Closed-form bounds for a C₂₁H₁₅ radical with four hexagons in the Hubbard model

The molecule is C₂₁H₁₅, with the SMILES [CH2]c1c2ccccc2cc2c1cc(C=C)c1ccccc12. Its 21 carbons, numbered in that order, have one π orbital each, and the 24 bonds are 1–2–…–15, 16–17–18–19–20–21, 2–11, 3–8, 10–21, 13–16 and 16–21. The Hamiltonian is H = −t Σ hᵢⱼ + U Σ nᵢ↑nᵢ↓, where hᵢⱼ = Σσ (c†ᵢσ cⱼσ + h.c.) hops along a bond. Here t = 1 and U = 4, so energies are in units of t.

We bracket E₀, the lowest energy of this finite lattice model with 21 π electrons, from the bond graph and its spectrum. Working figures are rounded, while bounds come from interval arithmetic.

Bounds are rounded outwards (lower ones down, upper ones up), and working figures to the nearest. Gaps and percentages come from the printed bounds, and a percentage after “at least” is rounded down.

The graph is bipartite, with the 11 atoms 1, 3, 5, 7, 9, 11, 13, 15, 17, 19 and 21 on one sublattice and 10 on the other, so by Lieb's theorem the ground state has spin 1/2. Its adjacency matrix A has one zero eigenvalue, and the others are ±x, where y = x² solves y¹⁰ − 24y⁹ + 241y⁸ − … + 172 = 0. So x = 2.5380, 2.2245, 1.8040, 1.6907, 1.4835, 1.1913, 1 (twice), 0.7205 and 0.5981. Dropping the repulsion gives E₀ ≥ −2Σx ≥ −28.502.

At half filling the repulsion equals 2Σ(nᵢ − 1)². Give each atom all of its repulsion and half of each hop. Its d neighbours act as one orbital with hopping √d/2, so that star's lowest energy is 1 − √(1 + d). With two of degree 1, 11 of degree 2 and eight of degree 3, E₀ ≥ −2×0.4143 − 11×0.7321 − 8×1.0000 = −16.8817.

Langer and Mattis's bound splits H − 21 by spin, into two copies of Tσ + Σsᵢ(nᵢσ − ½), where Tσ is one spin's hopping and sᵢ = 2nᵢ,−σ − 1 = ±1 is conserved. With s the diagonal matrix of those signs, each is at least −½tr√(A² + 1 − (As + sA)). Changing sign on one sublattice reverses only the last term, so by concavity it can be dropped:
E₀ ≥ 21 − tr√(A² + 1) ≈ 21 − 2(2.7279 + 2.4389 + 2.0626 + 1.9643 + 1.7891 + 1.5554 + 2×1.4142 + 1.2325 + 1.1652) − 1 = −15.5286, and the certified bound is E₀ ≥ −15.529.

For upper bounds, let the two spins fill the negative levels of −A with opposite staggered potentials ±Δ. At Δ = 1.5, with ω = √(x² + Δ²), each eigenvalue ±x contributes −x²/ω to the hopping energy and Δ/ω to the total staggered moment.

x | eigenvalues | ω | x²/ω | Δ/ω
2.5380 | 2 | 2.9481 | 2.1849 | 0.5088
2.2245 | 2 | 2.6830 | 1.8444 | 0.5591
1.8040 | 2 | 2.3461 | 1.3872 | 0.6394
1.6907 | 2 | 2.2602 | 1.2647 | 0.6637
1.4835 | 2 | 2.1097 | 1.0432 | 0.7110
1.1913 | 2 | 1.9155 | 0.7409 | 0.7831
1.0000 | 4 | 1.8028 | 0.5547 | 0.8320
0.7205 | 2 | 1.6641 | 0.3120 | 0.9014
0.5981 | 2 | 1.6148 | 0.2215 | 0.9289
0.0000 | 1 | 1.5000 | 0.0000 | 1.0000

The hopping energy is −20.2164, and the moment per atom is m = 0.74851. Each atom's double occupancy is (1 − mᵢ²)/4, and uneven moments only lower the total, so this spin-density wave's repulsion is at most 21(1 − m²) ≈ 9.2344, and E₀ ≤ −10.981. A self-consistent unrestricted determinant reaches −11.043, with |n↑ − n↓| = 0.88 (1), 0.87 (15), 0.77 (7, 9, 12, 14), 0.76 (4, 5, 6, 17, 18, 19, 20), 0.68 (2, 3, 10, 11, 13, 16, 21) and 0.67 (8) on the atoms in brackets.

A product of singlets puts the six-electron ground state on the hexagons {2, 3, 8, 9, 10, 11} and {16, 17, 18, 19, 20, 21} (at most −3.6687 each) and the two-electron one on 4–5, 6–7, 12–13 and 14–15 (2 − √8 = −0.8284 each), and leaves one electron on atom 1. The other eight bonds average to zero, so E₀ ≤ −10.651.

With the unrestricted determinant, −15.529 ≤ E₀ ≤ −11.043, a gap of 41% of that state's binding energy from separate atoms. A matrix-product state of bond dimension 200 reaches −13.393, so at least 52% of that gap is on the upper side. Redoing the closed-form constructions at other U gives:

U | E₀ ≥ | ≤ spin-density wave | ≤ product of singlets | gap to the best of these
0.5 | −26.135 | −25.882 | −21.612 | 0.98%
1 | −24.027 | −23.271 | −19.448 | 3.2%
2 | −20.505 | −18.120 | −15.763 | 13%
8 | −10.078 | −5.854 | −5.984 | 68%
16 | −5.680 | −2.981 | −3.105 | 83%